Anticommutation bounds for the Kitaev–Ising model on a trivalent cage of 2 triangles, 2 quadrilaterals, 2 pentagons and 4 hexagons

With Pauli matrices X, Y, Z on 16 sites, H is the sum of
ZᵢZⱼ + XᵢXⱼ on i–j = 1–3, 2–13, 4–11, 5–6, 7–14, 8–9, 10–16, 12–15
ZᵢZⱼ + YᵢYⱼ on i–j = 1–2, 3–4, 5–8, 6–7, 9–16, 10–11, 12–13, 14–15
2ZᵢZⱼ on i–j = 1–6, 2–3, 4–5, 7–8, 9–10, 11–12, 13–14, 15–16
Bound its lowest eigenvalue E₀.

Bounds, including those on the stars' eigenvalues, are rounded outwards (lower ones down, upper ones up). Percentages come from the printed bounds.

The 40 terms alone give E₀ ≥ −32×1 − 8×2 = −48. If strings P anticommute in pairs, (Σ cP)² = Σ c². Split H into such groups, and add up their minima:
  X₁X₃ + Y₁Y₂ + 2Z₁Z₆ ≥ −√6
  X₂X₁₃ + Y₁₂Y₁₃ + 2Z₁₃Z₁₄ ≥ −√6
  X₄X₁₁ + Y₁₀Y₁₁ + 2Z₁₁Z₁₂ ≥ −√6
  X₅X₆ + Y₅Y₈ + 2Z₄Z₅ ≥ −√6
  X₇X₁₄ + Y₆Y₇ + 2Z₇Z₈ ≥ −√6
  X₈X₉ + Y₉Y₁₆ + 2Z₉Z₁₀ ≥ −√6
  X₁₀X₁₆ + Z₁₀Z₁₁ ≥ −√2
  X₁₂X₁₅ + Y₁₄Y₁₅ + 2Z₁₅Z₁₆ ≥ −√6
  Y₃Y₄ + 2Z₂Z₃ ≥ −√5
  the 15 terms left, one by one, ≥ −15
So E₀ ≥ −15×1 − 7×√6 − √2 − √5 ≥ −35.797.

Halving some terms between two groups does better:
  Z₁Z₃ + 0.5Y₃Y₄ ≥ −√1.25
  0.5X₁X₃ + 0.5Y₁Y₂ + 2Z₁Z₆ ≥ −√4.5
  0.5X₁X₃ + 0.5Y₃Y₄ + 2Z₂Z₃ ≥ −√4.5
  Z₂Z₁₃ + 0.5Y₁Y₂ ≥ −√1.25
  0.5X₂X₁₃ + Z₁Z₂ ≥ −√1.25
  0.5X₂X₁₃ + Z₁₂Z₁₃ ≥ −√1.25
  Z₄Z₁₁ + 0.5Y₁₀Y₁₁ ≥ −√1.25
  0.5X₄X₁₁ + Z₃Z₄ ≥ −√1.25
  0.5X₄X₁₁ + Z₁₀Z₁₁ ≥ −√1.25
  Z₅Z₆ + 0.5Y₆Y₇ ≥ −√1.25
  0.5X₅X₆ + 0.5Y₅Y₈ + 2Z₄Z₅ ≥ −√4.5
  0.5X₅X₆ + Z₆Z₇ ≥ −√1.25
  Z₇Z₁₄ + 0.5Y₁₄Y₁₅ ≥ −√1.25
  0.5X₇X₁₄ + 0.5Y₆Y₇ + 2Z₇Z₈ ≥ −√4.5
  0.5X₇X₁₄ + 0.5Y₁₄Y₁₅ + 2Z₁₃Z₁₄ ≥ −√4.5
  Z₈Z₉ + 0.5Y₅Y₈ ≥ −√1.25
  0.5X₈X₉ + Z₅Z₈ ≥ −√1.25
  0.5X₈X₉ + 0.5Y₉Y₁₆ + 2Z₉Z₁₀ ≥ −√4.5
  Z₁₀Z₁₆ + 0.5Y₁₀Y₁₁ ≥ −√1.25
  0.5X₁₀X₁₆ + Z₉Z₁₆ ≥ −√1.25
  0.5X₁₀X₁₆ + 0.5Y₉Y₁₆ + 2Z₁₅Z₁₆ ≥ −√4.5
  Z₁₂Z₁₅ + 0.5Y₁₂Y₁₃ ≥ −√1.25
  0.5X₁₂X₁₅ + 0.5Y₁₂Y₁₃ + 2Z₁₁Z₁₂ ≥ −√4.5
  0.5X₁₂X₁₅ + Z₁₄Z₁₅ ≥ −√1.25
So E₀ ≥ −16×√1.25 − 8×√4.5 ≥ −34.860.

Or split H into stars, each with half of each of one site's bonds. Their lowest eigenvalues are at least −2.159 for {1…16}, so E₀ ≥ −34.544.

From above, take a stabilizer state with Z₂Z₁₃ = Z₄Z₁₁ = Z₅Z₆ = Z₇Z₁₄ = Z₈Z₉ = Z₁₂Z₁₅ = Z₁Z₂ = Z₃Z₄ = Z₅Z₈ = Z₆Z₇ = Z₉Z₁₆ = Z₁₀Z₁₁ = Z₁₂Z₁₃ = Z₁₄Z₁₅ = Z₂Z₃ = −1. Then Z₁Z₆ = Z₂Z₁₃·Z₇Z₁₄·Z₁₂Z₁₅·Z₁Z₂·Z₆Z₇·Z₁₂Z₁₃·Z₁₄Z₁₅ = −1, Z₄Z₅ = Z₂Z₁₃·Z₅Z₆·Z₇Z₁₄·Z₁₂Z₁₅·Z₃Z₄·Z₆Z₇·Z₁₂Z₁₃·Z₁₄Z₁₅·Z₂Z₃ = −1, Z₇Z₈ = Z₅Z₆·Z₅Z₈·Z₆Z₇ = −1, Z₉Z₁₀ = Z₂Z₁₃·Z₄Z₁₁·Z₅Z₆·Z₇Z₁₄·Z₈Z₉·Z₁₂Z₁₅·Z₃Z₄·Z₅Z₈·Z₆Z₇·Z₁₀Z₁₁·Z₁₂Z₁₃·Z₁₄Z₁₅·Z₂Z₃ = −1, Z₁₁Z₁₂ = Z₂Z₁₃·Z₄Z₁₁·Z₃Z₄·Z₁₂Z₁₃·Z₂Z₃ = −1, Z₁₃Z₁₄ = Z₁₂Z₁₅·Z₁₂Z₁₃·Z₁₄Z₁₅ = −1, Z₁₅Z₁₆ = Z₅Z₆·Z₇Z₁₄·Z₈Z₉·Z₅Z₈·Z₆Z₇·Z₉Z₁₆·Z₁₄Z₁₅ = −1, Z₁Z₃ = Z₁Z₂·Z₂Z₃ = +1 (frustrated) and Z₁₀Z₁₆ = Z₂Z₁₃·Z₄Z₁₁·Z₅Z₆·Z₇Z₁₄·Z₈Z₉·Z₁₂Z₁₅·Z₃Z₄·Z₅Z₈·Z₆Z₇·Z₉Z₁₆·Z₁₀Z₁₁·Z₁₂Z₁₃·Z₁₄Z₁₅·Z₂Z₃ = +1 (frustrated). The other 16 terms average 0, as each anticommutes with one of these (X₁X₃ with Z₁Z₂, X₂X₁₃ with Z₁Z₂, X₄X₁₁ with Z₃Z₄, X₅X₆ with Z₅Z₈, X₇X₁₄ with Z₆Z₇, X₈X₉ with Z₅Z₈, X₁₀X₁₆ with Z₉Z₁₆, X₁₂X₁₅ with Z₁₂Z₁₃, …). So E₀ ≤ −8×2 − 14×1 + 2×1 = −28.

A Lanczos vector on 65,536 states certifies E₀ ≤ −29.49442. Relative to that upper bound, the groups are 18% off, the stars 17% and the stabilizer state 5.1%. A moment bound minimizes ⟨H⟩ requiring only ⟨O†O⟩ ≥ 0, for O in the span of 1 and:
  the 48 single Paulis (192 moments after symmetry): E₀ ≥ −44.001, 49% off
  the 40 terms, knowing only which anticommute (Lovász): E₀ ≥ −34.553, 17% off
  the terms, with their true products (378 moments, 0.2 s): E₀ ≥ −30.939, 4.9% off
  + all strings on a site or bond (2619 moments, 8 s): E₀ ≥ −29.865, 1.3% off

Uncertified means of each type of term:
term | Lovász | last relaxation | a ground state
ZZ on 1–3, 2–13, 4–11, … | −0.952 | −0.494 | −0.485
XX | −0.306 | −0.217 | −0.165
ZZ on 1–2, 3–4, 5–8, … | −0.952 | −0.949 | −0.972
YY | −0.306 | −0.252 | −0.207
ZZ on 1–6, 2–3, 4–5, … | −0.902 | −0.911 | −0.928